Weighted clusters for the spin-1/2 Heisenberg model on the triangle-decorated lonsdaleite lattice, J = (1, 1, 1, 1)

Spins 1/2 sit on the infinite lonsdaleite lattice with an extra site joined to both ends of every bond. Its 3D cell has twelve sites (A1 to A4, B1 to B6, C1, C2), and A4(−1,0,0) is A4 shifted by (−1,0,0) cells. Each cell's 24 bonds form four symmetry classes:
class 1, J₁ = 1: A1–A4, A1–A4(−1,0,0), A1–A4(0,1,0), A2–A3, A2–A3(−1,0,0), A2–A3(0,1,0) (original bonds, making sheets)
class 2, J₂ = 1: A1–B1, A1–B2, A1–B5, A2–B3, A2–B4, A2–B6, A3–B3, A3–B4(0,−1,0), A3–B6(1,0,0), A4–B1(0,−1,0), A4–B2, A4–B5(1,0,0) (making sheets)
class 3, J₃ = 1: A1–A2, A3–A4(0,0,1) (original bonds, making dimers)
class 4, J₄ = 1: A1–C1, A2–C1, A3–C2, A4–C2(0,0,−1) (making three-site paths)
H = Σ J Sᵢ·Sⱼ counts each bond once, with ħ = 1. Bound the ground-state energy per site, e.

Bounds are rounded outwards (lower ones down, upper ones up), and a tiny safety margin can shift even round values. Gaps and percentages come from the printed numbers.

Let c₁, c₂, c₃, c₄ be the means of ⟨S·S⟩ over each class. Then e = 0.5 c₁ + c₂ + (1/6)c₃ + (1/3)c₄. Adding angular momenta shows c₁ + 2c₂ ≥ −3/4 on a triangle (A1, A4, B2) and c₃ + 2c₄ ≥ −3/4 on a triangle (A1, A2, C1). Multiplying by 0.5 and 1/6 and summing gives e ≥ −0.5000.

Any state bounds e from above. These repeat a unit along the given cell vectors, perhaps with commuting or disjoint gates on top, so that interval arithmetic can evaluate them on the infinite lattice.
optimized unit | repeated by | e ≤
twelve unentangled spins | (1,0,0) (0,1,0) (0,0,1) | −0.25 + 10⁻⁶
twelve spins with 24 commuting gates exp(−iθSᶻSᶻ), one a bond, in local axes | (1,0,0) (0,1,0) (0,0,1) | −0.3699
two 12-site clusters | (1,0,0) (0,1,0) (0,0,2) | −0.3702
one 12-site cluster joined by three 4-site gates | (1,0,0) (0,1,0) (0,0,1) | −0.3967

For Anderson's cluster bound, spread one cell's total couplings, 6 for c₁, 12 for c₂, 2 for c₃ and 4 for c₄, over the matching terms in a cluster, to make an operator W. Averaged over its symmetry copies, ⟨W⟩ = 12e in the ground state, so e ≥ λ/12 for its lowest eigenvalue λ. The weights can be tuned, and other terms added with weights that cancel over equivalent places, since neither changes that average. These are six of 50 clusters tried with tuned weights, each the best trade-off of bound and simplicity in its size range, except V, picked as a weaker contrast:
I, a class-4 bond with five of its seven neighbours: A1, C1, A2, B1, B5, A4(−1,0,0), A4(0,1,0)
II, A1 with its eight neighbours: A1, C1, A2, B1, B2, B5, A4, A4(−1,0,0), A4(0,1,0)
III, a class-2 bond with its seven neighbours and two further sites: A1, B1, A4(0,1,0), C1, A2, B2, B5, A4, A4(−1,0,0), B2(0,1,0), B5(1,1,0)
IV, B1 with its two neighbours and ten further sites: B1, A1, A4(0,1,0), C1, A2, C2(0,1,−1), A3(0,1,−1), B2, B5, A4, A4(−1,0,0), B2(0,1,0), B5(1,1,0)
V, a class-4 bond with four of its seven neighbours and seven further sites: A1, C1, A2, A4, A4(−1,0,0), A4(0,1,0), A3(0,0,−1), A3(−1,0,−1), A3(0,1,−1), A2(0,0,−1), B3(0,0,−1), B4(0,0,−1), B6(0,0,−1)
VI, C1 with its two neighbours and twelve further sites: C1, A1, A2, B1, B2, B3, B4, B5, B6, A3, A4, A3(−1,0,0), A3(0,1,0), A4(−1,0,0), A4(0,1,0)

The table has certified lower bounds on e, with the number of free weights in brackets. The gap is from a row's best bound to the best trial state's energy, relative to that energy's magnitude, 0.3967.
cluster | sites | bonds by class | equal weights | tuned weights | added pair terms | added four-site terms | gap | seconds
I | 7 | 2+4+1+2 | −0.5001 | −0.4626 (2) | none free | none free | 17% | <0.1
II | 9 | 3+6+1+2 | −0.5001 | −0.4229 (2) | none free | none free | 6.6% | 0.1
III | 11 | 3+8+1+2 | −0.5421 | −0.4227 (6) | −0.4210 (17) | −0.4187 (167) | 5.5% | 23
IV | 13 | 3+8+2+4 | −0.5421 | −0.4218 (9) | −0.4193 (29) | not run | 5.7% | 5
V | 13 | 6+6+4+2 | −0.6943 | −0.4707 (4) | −0.4707 (7) | −0.4707 (23) | 19% | 3
VI | 15 | 6+12+1+2 | −0.5001 | −0.4186 (1) | none free | not run | 5.5% | 8
On VI, tuned weights close 79% of the gap from −0.5001 and added pair terms none. The 11 sites of III beat the 13 of V by 0.052.

Number the sites of II from 1 to 9. Each row's terms share its weight evenly.
for | terms | equal weight | mean in a ground state of that W | tuned weight
c₁ | 1–7, 1–8, 1–9 | 6 | −0.111 | 6
c₂ | 1–4, 1–5, 1–6 | 6 | −0.105 | 8.696
c₂ | 4–9, 5–7, 6–8 | 6 | −0.534 | 3.304
c₃ | 1–3 | 2 | −0.015 | 2
c₄ | 1–2 | 2 | −0.108 | 2.899
c₄ | 2–3 | 2 | −0.626 | 1.101
Equal weights let c₂ be −0.534 on 4–9 but −0.105 on the equivalent 1–4. Tuning gives these two terms the weights 1.1 and 2.9, and both means become −0.310 in a mixture of the tuned W's lowest states. For total Sᶻ = 1/2, 3/2, 5/2, 7/2, 9/2, W's lowest levels are −5.0742, −5.0741, −5.0741, −5.0741, 6.0000. With these rounded weights, interval Cholesky factorization proves W ≥ −5.0743, so e ≥ −0.4229.

The best lower bound is the table's entry for VI with tuned weights, whose certificate isn't printed. So −0.4186 ≤ e ≤ −0.3967, which is 0.1467 to 0.1686 below the unentangled state's −0.25.
uncertified mean | optimum of cluster VI | best trial state | difference × coefficient in e
c₁ | −0.0204 | 0.0763 | 0.0484
c₂ | −0.3024 | −0.3344 | −0.0320
c₃ | −0.0297 | 0.0722 | 0.0170
c₄ | −0.3028 | −0.3376 | −0.0116
The last column adds up to 0.0218, which differs from cluster VI's gap of 0.0219 owing to rounding.

Retuning cluster IV, without added terms, at other values of J₃ gives these bounds, beside its uncertified means:
J₃ | e ≥ | c₁ | c₂ | c₃ | c₄
0.25 | −0.4362 | −0.04 | −0.28 | 0.22 | −0.44
0.5 | −0.4278 | −0.04 | −0.28 | 0.17 | −0.42
0.75 | −0.4229 | −0.03 | −0.30 | 0.07 | −0.35
1.25 | −0.4245 | −0.03 | −0.30 | −0.12 | −0.25
1.5 | −0.4336 | −0.04 | −0.29 | −0.30 | −0.15
2 | −0.4654 | −0.06 | −0.26 | −0.44 | −0.08
Used as a trial state at another J₃, the original ground state has energy e + ((1/6)c₃)(J₃ − 1), which can't be below that row's bound. Since e ≤ −0.3967, J₃ = 2 gives c₃ ≥ (−0.4654 + 0.3967)/(1/6) ≥ −0.413.